Weighted clusters for the mixed-spin (1/2, 1) Heisenberg model on a bond-depleted simple cubic lattice, J = (0.4, 1, 1, 0.6)

Spins 1/2 (A sites) and 1 (B sites) sit on an infinite simple cubic lattice with 1/6 of its bonds removed. Its 3D cell has two sites (A, B), and A(1,0,0) is A shifted by (1,0,0) cells. Each cell's five bonds form four symmetry classes:
class 1, J₁ = 0.4: A–A(1,0,0) (making chains)
class 2, J₂ = 1: A–A(0,1,0) (making chains)
class 3, J₃ = 1: B–B(0,1,0) (making chains)
class 4, J₄ = 0.6: A–B, A–B(0,0,1) (making chains)
H = Σ J Sᵢ·Sⱼ counts each bond once, with ħ = 1. Bound the ground-state energy per site, e.

Bounds are rounded outwards (lower ones down, upper ones up). Unless stated otherwise, gaps and percentages come from the printed numbers.

Let c₁, c₂, c₃, c₄ be the means of ⟨S·S⟩ over each class. Then e = 0.2 c₁ + 0.5 c₂ + 0.5 c₃ + 0.6 c₄. Adding angular momenta shows 2c₃ + c₄ ≥ −7/2 on a three-arm star (B, A, B(0,1,0), B(0,−1,0)), 2c₂ + 2c₄ ≥ −2 on a four-arm star (A, A(0,1,0), A(0,−1,0), B, B(0,0,1)), 2c₁ + 2c₂ ≥ −3/2 on a four-arm star (A, A(1,0,0), A(−1,0,0), A(0,1,0), A(0,−1,0)) and 2c₃ + 2c₄ ≥ −4 on a four-arm star (B, A, A(0,0,−1), B(0,1,0), B(0,−1,0)). Multiplying by 0.2, 0.15, 0.1 and 0.05 and summing gives e ≥ −1.3500.

Any state bounds e from above. These repeat a unit along the given cell vectors, perhaps with commuting or disjoint gates on top, so that interval arithmetic can evaluate them on the infinite lattice.
optimized unit | repeated by | e ≤
four unentangled spins | (1,1,0) (1,−1,0) (0,0,1) | −0.975 + 10⁻⁶
four spins with 10 commuting gates exp(−iθSᶻSᶻ), one a bond, in local axes | (1,1,0) (1,−1,0) (0,0,1) | −1.1479
one 12-site and one 4-site cluster | (2,−2,0) (1,1,1) (1,1,−1) | −1.1106
one 8-site cluster joined by two 3-site gates | (1,1,0) (1,−1,1) (1,−1,−1) | −1.1581

For Anderson's cluster bound, spread one cell's total couplings, 0.4 for c₁, 1 for c₂, 1 for c₃ and 1.2 for c₄, over the matching terms in a cluster, to make an operator W. Averaged over its symmetry copies, ⟨W⟩ = 2e in the ground state, so e ≥ λ/2 for its lowest eigenvalue λ. The weights can be tuned, and other terms added with weights that cancel over equivalent places, since neither changes that average. These are five of 26 clusters tried with tuned weights, each the best trade-off of bound and simplicity in its size range, except IV, picked as a weaker contrast:
I, a square with two of its twelve neighbours: A, B, B(0,1,0), A(0,1,0), A(−1,0,0), A(1,0,0)
II, a class-4 bond with six of its eight neighbours: A, B, A(−1,0,0), A(0,1,0), A(0,−1,0), B(0,1,0), B(0,−1,0), A(0,0,−1)
III, a class-4 bond with its eight neighbours: A, B, A(0,0,−1), B(0,0,1), A(0,1,0), A(0,−1,0), B(0,1,0), B(0,−1,0), A(1,0,0), A(−1,0,0)
IV, a class-2 bond with eight of its ten neighbours: A, A(0,1,0), A(1,0,0), A(−1,0,0), A(1,1,0), A(−1,1,0), B, B(0,1,0), B(0,0,1), B(0,1,1)
V, a class-4 bond with its eight neighbours and three further sites: A, B, A(0,0,−1), B(0,0,1), A(0,1,0), A(0,−1,0), B(0,1,0), B(0,−1,0), B(0,0,−1), A(1,0,0), A(−1,0,0), A(0,1,−1), A(0,−1,−1)

The table has certified lower bounds on e, with the number of free weights in brackets. The gap is from a row's best bound to the best trial state's energy, relative to that energy's magnitude, 1.1581.
cluster | sites | bonds by class | equal weights | tuned weights | added pair terms | added four-site terms | gap | seconds
I | 6 | 2+1+1+2 | −1.5849 | −1.5842 (1) | −1.5842 (2) | none free | 37% | <0.1
II | 8 | 1+2+2+4 | −1.3662 | −1.3166 (2) | −1.3127 (4) | −1.3127 (7) | 13% | 0.1
III | 10 | 2+2+2+5 | −1.3252 | −1.2853 (3) | −1.2779 (7) | −1.2779 (24) | 10% | 0.7
IV | 10 | 4+3+2+4 | −1.5919 | −1.5187 (1) | none free | none free | 31% | 0.4
V | 13 | 2+4+2+8 | −1.3192 | −1.2737 (6) | −1.2548 (22) | not run | 8.3% | 23
On V, tuned weights close 28% of the gap from −1.3192 and added pair terms 12%. The 8 sites of II beat the 10 of IV by 0.206.

Number the sites of V from 1 to 13. Each row's terms share its weight evenly.
for | terms | equal weight | mean in a ground state of that W | tuned weight
c₁ | 1–10, 1–11 | 0.4 | −0.327 | 0.4
c₂ | 1–5, 1–6 | 0.5 | −0.346 | 0.76
c₂ | 3–12, 3–13 | 0.5 | −0.398 | 0.24
c₃ | 2–7, 2–8 | 1 | −1.455 | 1
c₄ | 1–2 | 0.15 | −0.373 | 0.54
c₄ | 1–4 | 0.15 | −0.562 | 0.2
c₄ | 2–3 | 0.15 | −0.398 | 0.37
c₄ | 3–9 | 0.15 | −0.607 | 0.07
c₄ | 5–7, 6–8 | 0.3 | −0.651 | 0
c₄ | 7–12, 8–13 | 0.3 | −0.645 | 0.02
Equal weights let c₄ be −0.651 on 5–7 but −0.373 on the equivalent 1–2. Tuning gives these two terms the weights 0 and 0.54, and both means become −0.547 in a mixture of the tuned W's lowest states. For total Sᶻ = 1, 2, 3, 4, 5, W's lowest levels are −2.5474, −2.5474, −2.5474, −2.4618, −2.3339, and no other sector goes below the least of them. With these rounded weights, interval Cholesky factorization proves W ≥ −2.5475, so e ≥ −1.2738. The table's −1.2737 comes from a separate certificate, with the weights tuned to seven decimals.

That optimum still tells apart operators that the lattice makes equivalent. Added terms equalize the sets (a), (b) and (c) in turn, each the best of up to four tried, using seven of the 16 further free weights.
set | added terms | mean just before its turn | weight
(a) | S·S on 2–10, 2–11 | 0.397 | −0.073
(a) | S·S on 4–10, 4–11 | 0.500 | 0.073
(b) | S·S on 1–7, 1–8 | 0.464 | 0.404
(b) | S·S on 2–5, 2–6 | 0.429 | −0.343
(b) | S·S on 2–12, 2–13 | 0.416 | −0.407
(b) | S·S on 3–7, 3–8 | 0.465 | 0.376
(b) | S·S on 4–5, 4–6 | 0.472 | 0.008
(b) | S·S on 9–12, 9–13 | 0.478 | −0.038
(c) | S·S on 1–3 | 0.196 | −0.453
(c) | S·S on 5–12, 6–13 | 0.229 | 0.453
The ten earlier weights are now 0.4, 0.72, 0.28, 1, 0.572, 0.217, 0.4, 0.076, −0.02, −0.045. With this rounding, W ≥ −2.5145, so e ≥ −1.2573, a gain of 0.0165. With unrounded weights, the three steps bring 24%, 40% and 36% of the gain. The table's −1.2548 comes from a separate certificate, with all 22 free weights tuned to seven decimals.

The best lower bound is the table's entry for V with added pair terms, whose certificate isn't printed. So −1.2548 ≤ e ≤ −1.1581, which is 0.1831 to 0.2798 below the unentangled state's −0.975. Quantum Monte Carlo on 1200 sites at temperature 1/20 gives an uncertified −1.1844 ± 0.0002, 73% of the way from the lower bound to the upper.
uncertified mean | optimum of cluster V | best trial state | difference × coefficient in e
c₁ | −0.2518 | −0.2057 | 0.0092
c₂ | −0.3726 | −0.3423 | 0.0152
c₃ | −1.3897 | −1.3021 | 0.0438
c₄ | −0.5387 | −0.4913 | 0.0284
The last column adds up to 0.0966, which differs from cluster V's gap of 0.0967 owing to rounding.

Retuning cluster III, without added terms, at other values of J₄ gives these bounds, beside its uncertified means:
J₄ | e ≥ | c₁ | c₂ | c₃ | c₄
0 | −1.0316 | −0.23 | −0.47 | −1.50 | 0.00
0.2 | −1.0858 | −0.26 | −0.44 | −1.47 | −0.40
0.4 | −1.1772 | −0.26 | −0.41 | −1.44 | −0.50
0.8 | −1.4046 | −0.24 | −0.35 | −1.37 | −0.62
1 | −1.5320 | −0.23 | −0.32 | −1.34 | −0.65
1.4 | −1.8018 | −0.20 | −0.29 | −1.30 | −0.69
Used as a trial state at another J₄, the original ground state has energy e + (c₄)(J₄ − 0.6), which can't be below that row's bound. Since e ≤ −1.1581, J₄ = 1.4 gives c₄ ≥ (−1.8018 + 1.1581)/0.8 ≥ −0.805 and J₄ = 0 gives c₄ ≤ (−1.0316 + 1.1581)/(−0.6) ≤ −0.210.